Bounds along a uniform stretch of Be₃¹⁰⁺ (isosceles triangle with apex angle 120°)

Two electrons move in the continuum around fixed nuclei: Be(1) and Be(3) are each a distance R from Be(2), at an angle of 120°. In atomic units Ĥ = h₁ + h₂ + 1/r₁₂ + 41.2376…/R, with h = −∇²/2 − 4/r_Be(1) − 4/r_Be(2) − 4/r_Be(3), and the last term of Ĥ is the Coulomb energy among the centres. The point group is C2v, with Be(1) at (0, 0.87, −0.17)R, Be(2) at (0, 0, 0.33)R and Be(3) at (0, −0.87, −0.17)R. Enclose the lowest singlet and triplet at R = 0.4, 0.8 and 1.25, and the two-electron levels between those sizes.

Bounds are rounded outwards (lower ones down, upper ones up), with a²L rounded down and the tangents' coefficients up. Gaps come from the printed numbers.

Certified lower bounds on the lowest few levels of h are:

R | 1a₁ | 1b₂ | 2a₁ | 3a₁ | 1b₁
0.4 | −28.442 | −19.882 | −14.905 | −11.226 | −13.164
0.8 | −18.707 | −15.795 | −14.248 | −9.542 | −9.822
1.25 | −14.570 | −13.129 | −12.909 | −7.927 | −7.735

The electrons' repulsion is positive, so filling those levels gives a lower bound, called bare. Bazley's bound restores part of the repulsion, by the Cauchy–Schwarz inequality 1/r₁₂ ≥ (Q r₁₂ Q)⁻¹ on a set Q of orbital pairs. Correlated Gaussians give the upper bound. If that lies below Bazley's bound ρ on the next level of the same symmetry (or a later one, if several are treated together), their residual, weighted by the inverse kinetic energy, gives a third lower bound (Temple and Lehmann). The lowest singlet has no node and so is totally symmetric, while for other spins the lower bounds are taken over every symmetry and Gaussians are tried in the likeliest. The leading configurations' weights are uncertified. These first tables omit the Coulomb energy among the centres, and give in brackets the gap to the upper bound as a share of the trial function's mean electron repulsion W.

R | lowest singlet found | W | bare | Bazley | ρ | best enclosure
0.4 | ¹A₁ (1a₁)² over 99% | 2.755 | −56.884 | −54.192 (6.2%) | −41.14 | [−54.0200991, −54.0200750] (0.00087%)
0.8 | ¹A₁ (1a₁)² 97% | 1.789 | −37.414 | −35.564 (7.3%) | −31.27 | [−35.432712, −35.432594] (0.0066%)
1.25 | ¹A₁ (1a₁)² 75%, 1a₁ 2a₁ 22% | 1.275 | −29.140 | −27.497 (6.7%) | −26.16 | [−27.411749, −27.411250] (0.039%)

R | lowest triplet found | W | bare | Bazley | ρ | best enclosure
0.4 | ³B₂ 1a₁ 1b₂ over 99% | 1.716 | −48.324 | −46.607 (1.8%) | −35.58 | [−46.5765898, −46.5765518] (0.0022%)
0.8 | ³B₂ 1a₁ 1b₂ over 99% | 1.072 | −34.502 | −33.417 (3.7%) | −29.109 | [−33.3777257, −33.3776407] (0.0079%)
1.25 | ³B₂ 1a₁ 1b₂ 99% | 0.766 | −27.699 | −26.920 (2.3%) | −25.504 | [−26.902917, −26.902729] (0.025%)

R | triplet − singlet with Bazley's bounds | with the best
0.4 | [7.4130750, 7.6154482] | [7.4434852, 7.4435473]
0.8 | [2.015594, 2.1863593] | [2.0548683, 2.0550713]
1.25 | [0.491250, 0.594271] | [0.508333, 0.509020]

Scaling lengths by R turns R²Ĥ into a kinetic energy plus R times a fixed potential, so for the total energy R²E is concave. At each size a, adding the centres' unrounded energy gives totals L ≤ E ≤ U. Chords of a²L bound R²E from below, and the trial function, of kinetic energy T, gives the tangent a²T + a(U − T)R from above. U is raised by 0.0001, which covers the rounding of T for R ≥ a/2.

a | singlet [L, U] | T | a²L | tangent | halfway to the next size
0.4 | [49.0739, 49.0741] | 22.4791 | 7.8518 | 3.5967 + 10.6380R | E(0.6) ∈ [25.2, 27.7]
0.8 | [16.1142, 16.1146] | 13.7939 | 10.3130 | 8.8281 + 1.8566R | E(1.025) ∈ [9.0, 10.3]
1.25 | [5.5783, 5.5790] | 13.2370 | 8.7160 | 20.6829 − 9.5725R | —

a | triplet [L, U] | T | a²L | tangent | halfway to the next size
0.4 | [56.5174, 56.5176] | 26.6752 | 9.0427 | 4.2681 + 11.9370R | E(0.6) ∈ [28.7, 31.6]
0.8 | [18.1692, 18.1695] | 16.4016 | 11.6282 | 10.4971 + 1.4144R | E(1.025) ∈ [10.0, 11.4]
1.25 | [6.0871, 6.0875] | 15.1648 | 9.5110 | 23.6950 − 11.3466R | —